Barta's bound for the XXZ model on a polyhedron of 18 triangles, 3 quadrilaterals and 2 hexagons

For 18 spins 1/2, H = Σ (−SᵢˣSⱼˣ − SᵢʸSⱼʸ + 0.5 SᵢᶻSⱼᶻ) over 39 bonds: the path 1–2–…–18, 1–4, 1–5, 1–6, 2–6, 2–15, 3–15, 3–18, 4–18, 5–7, 5–10, 6–8, 7–10, 8–12, 9–11, 9–12, 11–13, 11–17, 12–14, 13–17, 14–16, 15–18, 16–18. Bound the lowest energy E with total Sᶻ = 0, and the step from E to the lowest energy with Sᶻ = 1.

Bounds are rounded outwards (lower ones down, upper ones up) unless marked “about”, and the stars' minima are rounded down. Errors and the step's range come from the printed bounds.

Every exchange element is −1/2, though the graph has odd loops, so E ≥ min Hψ/ψ for any ψ > 0 on the 48,620 configurations with 9 spins down. If a counts antiparallel bonds, ψ = 1 has Hψ/ψ = 4.875 − 0.75a. As a is at most 27 and averages 39×2×9×9/(18×17) = 351/17, −15.375 ≤ E ≤ −10.610.

Take ψ = tᵃ with t = 1.17. Exchanging an antiparallel bond's spins adds −½t^(the change in a) to the diagonal energy. The worst configuration at each a:
a | configurations | down spins of the worst | Hψ/ψ
27 | 272 | {1,3,5,7,9,11,13,15,16} | −1.875 − ½(5 + 10t⁻¹ + 8t⁻² + 2t⁻³ + 2t⁻⁴) ≥ −12.729
26 | 1020 | {2,3,4,6,7,9,11,13,16} | −1.625 − ½(3t + 4 + 9t⁻¹ + 7t⁻² + 2t⁻³ + t⁻⁴) ≥ −12.675
25 | 2316 | {2,3,4,5,7,11,12,13,16} | −1.375 − ½(6t + 5 + 8t⁻¹ + 2t⁻² + 2t⁻³ + 2t⁻⁴) ≥ −12.693
24 | 4160 | {2,3,4,7,8,10,13,14,17} | −1.125 − ½(6t + 6 + 12t⁻¹) ≥ −12.764
23 | 5892 | {3,4,5,7,9,11,13,14,15} | −0.875 − ½(5t² + 7t + 3 + 2t⁻¹ + t⁻² + 3t⁻³ + 2t⁻⁴) ≥ −12.583
22 | 6276 | {2,3,4,5,7,9,12,13,14} | −0.625 − ½(2t⁴ + 2t³ + t² + 4t + 2 + 6t⁻¹ + 5t⁻²) ≥ −12.516
21 | 6192 | {2,3,4,5,7,11,12,13,14} | −0.375 − ½(2t⁴ + 4t³ + 4t + 3 + 6t⁻¹ + 2t⁻²) ≥ −12.587
20 | 6588 | {2,3,4,5,7,10,12,13,14} | −0.125 − ½(2t⁴ + 2t³ + 3t² + 8t + 2 + 2t⁻¹ + t⁻²) ≥ −12.554
19 | 5712 | {2,3,5,7,10,11,13,14,15} | 0.125 − ½(3t⁴ + 2t³ + 4t² + 8t + 2) ≥ −12.706
18 | 3636 | {1,3,4,5,7,8,12,13,14} | 0.375 − ½(t⁵ + 3t⁴ + 4t³ + 3t² + 2t + 2 + 3t⁻¹) ≥ −12.241
17 | 2508 | {1,3,4,5,10…14} | 0.625 − ½(2t⁵ + 3t⁴ + 4t³ + 2t² + 4t + 2) ≥ −12.291
16 | 1884 | {1,2,3,4,8,9,11,12,13} | 0.875 − ½(t⁵ + 2t⁴ + 8t³ + 2t² + 3t) ≥ −11.626
15 | 1012 | {2,3,6,7,8,12,13,14,15} | 1.125 − ½(9t⁴ + 6t³) ≥ −12.113
14 | 468 | {1,2,6,7,8,9,12,13,14} | 1.375 − ½(6t⁴ + 2t³ + 2t² + 4t) ≥ −9.558
13 | 420 | {1,4…8,12,13,14} | 1.625 − ½(4t⁵ + 7t⁴ + 2t³) ≥ −10.921
12 | 132 | {1,2,5,6,8…12} | 1.875 − ½(3t⁵ + 2t⁴ + 3t³ + t + 2 + t⁻¹) ≥ −7.703
11 | 72 | {1…7,10,11} | 2.125 − ½(3t⁵ + 2t⁴ + 2t³ + t² + 2t + t⁻¹) ≥ −6.921
10 | 24 | {1…9} | 2.375 − ½(3t⁵ + 4t³ + t² + t + t⁻²) ≥ −5.752
9 | 24 | {1,2,5…11} | 2.625 − ½(2t⁵ + 2t⁴ + 4t³ + 1) ≥ −5.145
8 | 12 | {1…8,10} | 2.875 − ½(4t⁵ + 2t³ + 2t²) ≥ −4.481
So E ≥ −12.764. Raising t worsens the row a = 19, and lowering it a = 24. Numerically, those values of a hold 2.8% and 20% of the true state's weight.

For comparison, a star of d bonds with Sᶻ = m has its lowest level at −Δ/4 − ½√((d+1)²/4 + (Δ² − 1)m²) if |m| ≤ (d − 1)/2, where Δ = 0.5 is the zz coupling. Its polarized states, at Δd/4, lie higher. H is half the sum of the stars of 4 and 5 bonds around every site, with the minima −0.125 − ½√(2.5² − 0.75×0.5²) and −0.125 − 6/4, so E ≥ ½(−12×1.357 − 6×1.625) = −13.017.

The eigenvector certifies −11.87511 ≤ E ≤ −11.87510. Barta's and Rayleigh's bounds, each optimized, with parameters counted after symmetry and errors relative to that upper end:
  tᵃ (1 parameter, 0.1 s): −12.760 (7.5%) and −11.759 (0.98%)
  a factor per bond (4 parameters, 0.1 s): −12.670 (6.7%) and −11.766 (0.92%)
  + pairs at distance 2 (12 parameters, 0.3 s): −12.354 (4.0%) and −11.860 (0.13%)
  + all pairs (17 parameters, 0.3 s): −12.135 (2.2%) and −11.8713 (0.032%)
Rayleigh's best t is about 1.232, and at its unrounded value Barta's bound is about −14.9.

With 8 spins down, such functions give [−11.94, −11.656]. So by them alone the step lies between −11.94 + 11.8713 = −0.0687 and −11.656 + 12.135 = 0.479, which doesn't even show its sign. That sector's eigenvector certifies [−11.65939, −11.65938], and the two eigenvectors narrow the difference to [0.21571, 0.21573].